How many s, p, d and f electrons does Cs²⁵⁺ have?

Cs²⁵⁺ (zinc-like caesium) has 30 electrons and a fixed nucleus, with H = Σᵢ(−½∇ᵢ² − 55/rᵢ) + W (continuum, nonrelativistic, atomic units), where W sums 1/rᵢⱼ over 435 pairs. Let n count the electrons with orbital angular momentum l. Bound ⟨n⟩ in an exact ground state, of energy E.

Bounds are rounded outwards (lower ones down, upper ones up). The gap and percentages come from the printed numbers.

The Hartree–Fock determinant [Ar] 3d¹⁰ 4s² ¹S gives E ≤ −7259. So for any number t, a lower bound L on H + tn gives, in the ground state, t⟨n⟩ ≥ L − E ≥ L + 7259. Smearing the 30 electrons to Gaussians of width s lowers their repulsion, and their difference from a screening charge (charges q shaped like exp(−r²/a²)) has a positive Coulomb energy. Dropping that square gives Onsager's inequality W ≥ Σᵢu(rᵢ) − D, with u(r) = maxₛ[Σq erf(r/√(a² + s²))/r − 1/(√(2π)s)] and D = ΣΣqq′/√(π(a² + a′²)). That leaves independent electrons, whose lowest levels we add up. At t = 0, (q, a) = (1.7, 0.027), (6.1, 0.079), (16.7, 0.22), (5.4, 0.45) gives D ≤ 1846.11 (the unrounded sum of self-energies near 42.7, 188, 506, 25.9 and cross terms near 140, 145, 23.0, 492, 81.4, 203). At a few radii, with one term for each Gaussian and the smeared electron's self-energy last, adding the terms as rounded:

r | best s | u(r) | screened charge 55 − ru
0.02 | 0.020 | 51 + 83 + 85 + 14 − 20 = 213 | 50.7
0.05 | 0.029 | 31.5 + 73.1 + 83.5 + 13.5 − 13.8 = 187.8 | 45.6
0.1 | 0.045 | 16.9 + 53.7 + 78.7 + 13.3 − 8.9 = 153.7 | 39.6
0.2 | 0.075 | 8.5 + 30.2 + 64.8 + 12.5 − 5.3 = 110.7 | 32.9
0.5 | 0.19 | 3.40 + 12.19 + 32.90 + 9.20 − 2.10 = 55.59 | 27.2
1 | 0.43 | 1.70 + 6.09 + 16.64 + 5.28 − 0.93 = 28.78 | 26.2

Lower bounds on the filled levels of −½∇² − 55/r + u are 1s² −1306.56, 2s² −228.27, 2p⁶ −218.19, 3s² −70.60, 3p⁶ −66.16, 3d¹⁰ −57.79, 4s² −32.44, so E ≥ −5559.74 − 1846.11 ≥ −7406. That gap, 147 or 2.0% of the upper bound's size, gets divided by t, so t can't be small, while a large t distorts the atom.

The term tn shifts every level of one l by t, so t > 0 bounds the count from below and t < 0 from above. Each time the screening is refitted and the levels are refilled. An l that the determinant leaves empty is only lowered. The table has the best t of a round series, and, if that gives information, a smaller and a larger one.

l | t | L | count
s | 100 | −6922 | ≥ 3.3
s | 200 | −6522 | ≥ 3.6
s | 500 | −5915 | ≥ 2.6
s | −20 | −7566 | ≤ 15.4
s | −50 | −7826 | ≤ 11.4
s | −100 | −8666 | ≤ 14.1
p | 20 | −7166 | ≥ 4.6
p | 50 | −6863 | ≥ 7.9
p | 100 | −6563 | ≥ 6.9
p | −20 | −7683 | ≤ 21.2
p | −50 | −8197 | ≤ 18.8
p | −100 | −9443 | ≤ 21.9
d | 15 | −7256 | ≥ 0.2
d | 30 | −7111 | ≥ 4.9
d | 70 | −7063 | ≥ 2.8
d | −20 | −7636 | ≤ 18.9
d | −50 | −8059 | ≤ 16.0
d | −100 | −9059 | ≤ 18.0
f | −15 | −7419 | ≤ 10.7
f | −30 | −7449 | ≤ 6.4
f | −70 | −7916 | ≤ 9.4

With the s levels lowered by 50, (q, a) = (1.8, 0.028), (6.7, 0.083), (16.5, 0.24), (4.7, 0.74) gives D ≤ 1684.75 and, per electron, the lower bounds 1s² −1364.60, 2s² −285.37, 2p⁶ −225.48, 3s² −125.14, 4s² −84.53, 3p⁶ −70.87, 5s² −69.68, 3d⁸ −62.97, so H + tn ≥ −6140.50 − 1684.75 ≥ −7826. Compared with t = 0, the filling has 2 more in 5s, with 2 fewer in 3d. Hence the s count is ≤ (−7826 + 7259)/(−50) ≤ 11.4.

With the p levels lowered by 50, (q, a) = (1.9, 0.028), (6.5, 0.081), (11.8, 0.23), (9.5, 0.65) gives D ≤ 1504.28 and, per electron, the lower bounds 1s² −1322.96, 2p⁶ −284.76, 2s² −244.51, 3p⁶ −126.70, 4p⁶ −84.82, 3s² −80.72, 3d⁶ −69.66, so H + tn ≥ −6692.02 − 1504.28 ≥ −8197. Compared with t = 0, the filling has 6 more in 4p, with 4 fewer in 3d and 2 fewer in 4s. Hence the p count is ≤ (−8197 + 7259)/(−50) ≤ 18.8.

With the d levels lowered by 50, (q, a) = (1.7, 0.027), (5.4, 0.082), (10.4, 0.17), (12.4, 0.5) gives D ≤ 1604.87 and, per electron, the lower bounds 1s² −1320.51, 2s² −239.11, 2p⁶ −229.53, 3d¹⁰ −115.70, 4d¹⁰ −80.01, so H + tn ≥ −6453.52 − 1604.87 ≥ −8059. Compared with t = 0, the filling has 10 more in 4d, with 2 fewer in 3s, 6 fewer in 3p and 2 fewer in 4s. Hence the d count is ≤ (−8059 + 7259)/(−50) ≤ 16.0.

Taking the best rows, and that each count lies between 0 and 30:

l | determinant | certified
s | 2 + 2 + 2 + 2 | 3.6 to 11.4
p | 6 + 6 | 7.9 to 18.8
d | 10 | 4.9 to 16.0
f | 0 | 0.0 to 6.4

The lower bounds account for 16.4 of the 30 electrons, or 55%. The table shows a positive mean count for s, p and d, and leaves that open for f.